Casimir inequalities for a spin-(3/2, ½) Heisenberg strip with two sites, two hexagons and one octagon per cell

Each cell n ∈ ℤ has spins aₙ and bₙ of lengths 3/2 and ½ (ħ = 1), and

H = Σₙ [aₙ·bₙ + aₙ·bₙ₊₁ + bₙ·aₙ₊₂].

Bound the ground-state energy per cell, e, in exact rationals by adding angular momenta.

Bounds and percentage ranges are rounded outwards (lower ends down, upper ends up). The gap and percentages come from the printed bounds.

Averaged over n, let x = ⟨aₙ·bₙ⟩, y = ⟨aₙ·bₙ₊₁⟩ and z = ⟨bₙ·aₙ₊₂⟩, so that e = x + y + z. A block here is two groups of spins, with one coupling inside each and one between them. The pairs in a group of total length A add up to [A(A + 1) − Σs(s + 1)]/2, and groups of lengths A ≥ B have a scalar product in [−B(A + 1), AB]. A block's lowest level is a linear inequality on the means, and a linear program combines these.

Single bonds give x ≥ −5/4, y ≥ −5/4 and z ≥ −5/4, so e ≥ −5/4 − 5/4 − 5/4 = −15/4 = −3.75.

Blocks of three spins:
- b₂·(a₁ + a₂) ≥ −½×(3 + 1), so x + y ≥ −2 (the last optimum had −5/2).
- b₁·(a₁ + a₃) ≥ −½×(3 + 1), so x + z ≥ −2 (was −5/2).
- b₂·(a₁ + a₄) ≥ −½×(3 + 1), so y + z ≥ −2 (was −5/2).
Then e = (1/2)(x + y) + (1/2)(x + z) + (1/2)(y + z) ≥ −1 − 1 − 1 = −3. An optimal point is x = −1, y = −1, z = −1.

Blocks of four spins:
- b₂·(a₁ + a₂ + a₄) ≥ −½×(9/2 + 1), so x + y + z ≥ −11/4 (was −3).
Then e = (x + y + z) ≥ −11/4 = −2.75. An optimal point is x = −3/4, y = −3/4, z = −5/4. Such blocks of five or six gain nothing in x, y and z alone.

All two-group blocks of up to six among seven consecutive spins (ordered a₁, b₁, a₂, …), with 12 unknowns, stay at −11/4.

From above, take products of blocks in which two groups at full length are coupled to their least total spin. The projection theorem gives the moments, and a bond between blocks has their product. Periods of 1, 2, 3 and 4 cells were searched.
- Single spins, repeated every cell: point a₁ up and b₁ down. Then x = −3/4, y = −3/4 and z = −3/4, so e ≤ −9/4 = −2.25.
- Pairs: nothing lower was found.
- Up to five spins, repeated every four cells: couple a₃ + a₄ + a₆ (spin 9/2) with b₄ to total spin 4, pointing up, so that, for example, ⟨a₃·b₄⟩ = −11/12, ⟨aᶻ₃⟩ = 22/15 and ⟨bᶻ₄⟩ = −2/5; point a₁ up and b₁, b₂, b₃ down. Then x = (−3/4 − 2×11/15 − 11/12)/4 = −47/60, y = (−3/4 − 2×11/15 − 11/12)/4 = −47/60 and z = (−2×11/15 − 3/4 − 11/12)/4 = −47/60, so e ≤ −47/20 = −2.35.

Numerically, locally translation-invariant density matrices on 8 spins certify e ≥ −2.728 (2 s for the best cluster tried), and a matrix-product state of bond dimension 32 certifies e ≤ −2.691 (1 s). The gap between the rational bounds −11/4 and −47/20 is 0.400, about 15% of |e| ≈ 2.691. By the numerical bounds, the rational lower bound's own error is 5 to 15% of that gap.

The matrix-product state has x = −0.899, y = −0.897 and z = −0.896 (uncertified).

With coupling J on the z bonds, e = x + y + Jz. The inequalities above give:

J | optimal x, y, z | e ≥
0 to 1 | −3/4, −5/4, −3/4 | −2 − (3/4)J
1 to 4 | −3/4, −3/4, −5/4 | −3/2 − (5/4)J